Is Seidl's plan optimal for three particles with a Lorentzian repulsion?

On a continuous line, the unit cells from x = 0 to 7 have constant densities ρ = A 0.1, B 0.2, C 0.3, D 0.4, E 0.6, F 0.9, G 0.5. Pairs at distance d repel with w = 2.25/(d² + 2.25). V is the least mean repulsion of any plan, a joint distribution of the 3 positions with density ρ.

Bounds on V are rounded outwards (lower ones down, upper ones up), and percentages come from the printed numbers. Numbers after “at least” are rounded down, and those after “within” up, as is the constant κ.

With ∫xρ = 13.4 and ∫x²ρ = 68.00, the mean d² of a pair is at most (68.00 − 179.56/3) ≈ 8.15, which would need a fixed centre of mass. As w is falling and convex in d², V ≥ 0.649.

The running totals of ρ are 0.1, 0.3, 0.6, 1, 1.6, 2.5, 3. Seidl's plan puts particles where they reach t, t + 1 and t + 2, for t uniform in (0, 1), moving linearly through
t | positions | repulsion, at the unrounded positions
0 | 0, 4, 5.44 | 0.713
0.1 | 1, 4.17, 5.56 | 0.819
0.3 | 2, 4.5, 5.78 | 0.980
0.5 | 2.67, 4.83, 6 | 1.115
0.6 | 3, 5, 6.2 | 1.150
1 | 4, 5.44, 7 | 1.201
Integrating over t gives V ≤ 1.044497. The plan would be optimal if w were convex in d, but w is concave below d ≈ 0.866. The tangent at d = 1.5 stays under w down to 0, and using it on that stretch makes w convex and gives V ≥ 1.039884. The two differ because neighbours come within 1.17.

A plan on cell centres becomes a continuous one, with the same distances, when all particles slide together across their cells. This one gives V ≤ 1.129:
probability | cells | d | repulsion, rounded
0.1 | AEF | 4, 5, 1 | 0.123 + 0.083 + 0.692 = 0.898
0.2 | BEF | 3, 4, 1 | 0.200 + 0.123 + 0.692 = 1.015
0.2 | CEF | 2, 3, 1 | 0.360 + 0.200 + 0.692 = 1.252
0.1 | CEG | 2, 4, 2 | 0.360 + 0.123 + 0.360 = 0.843
0.4 | DFG | 2, 3, 1 | 0.360 + 0.200 + 0.692 = 1.252

For a lower bound, take any plan and round each coordinate up or down at random, independently and without bias, to a mesh of spacing h. That adds a variance of h²/6 on average, so if w″ ≤ κ the repulsion rises by at most κh²/6 for each pair, or κh²/2 in all. Here w″ peaks at d² = 2.25, and κ = 0.223 suffices. Whatever the plan, each cell's weight goes equally to its ends, giving node occupations m. So for any potential u on the nodes, the rounded plan costs at least the mesh bound, Σmu + min(repulsion − Σu), minimized over all their configurations. For h = 1, with an optimal u rounded:
x = 0, 1, 2, 3, 4, 5, 6, 7: m = 0.05, 0.15, 0.25, 0.35, 0.5, 0.75, 0.7, 0.25; u = 0, 0.1, 0.301, 0.538, 0.947, 1.119, 0.763, 0.354
Rounded down, Σmu is 2.2139 and the minimum is −1.1679, with particles at 0, 4 and 6.

Finer meshes, with upper bounds from sliding plans across cells of side h (the best of which stands for V in gap/V), give
h | nodes | mesh bound | κh²/2, rounded up | V ≥ | V ≤ | gap/V | time
1 | 8 | 1.046 | 0.112 | 0.934 | 1.129 | 19% | <0.01 s
1/2 | 15 | 1.051 | 0.028 | 1.023 | 1.061 | 3.6% | <0.01 s
1/4 | 29 | 1.0454 | 0.0070 | 1.0384 | 1.0494 | 1.1% | 0.01 s
1/8 | 57 | 1.0444 | 0.0018 | 1.0426 | 1.0459 | 0.32% | 0.02 s
1/16 | 113 | 1.04458 | 0.00044 | 1.04414 | 1.04475 | 0.058% | 0.1 s
1/32 | 225 | 1.044513 | 0.000109 | 1.044404 | 1.044572 | 0.016% | 0.6 s

The best of these bounds are 1.044404 ≤ V ≤ 1.044497, so Seidl's plan is within 0.0090%, but not proved optimal. Changing the range in w = s/(d² + s), and taking the better of the mesh h = 1/16 and the bounds from Seidl's plan:
s | V ≥ | V ≤ | Seidl's plan | which is
0.25 | 0.2010 | 0.2011 | 0.2011 | optimal, as the tangent at d = 0.5 leaves w unchanged at all its distances
1 | 0.6236 | 0.6237 | 0.6237 | optimal, as the tangent at d = 1 leaves w unchanged at all its distances
6.25 | 1.66871 | 1.66910 | 1.67364 | too high by at least 0.27%
20.25 | 2.2932 | 2.2935 | 2.3260 | too high by at least 1.4%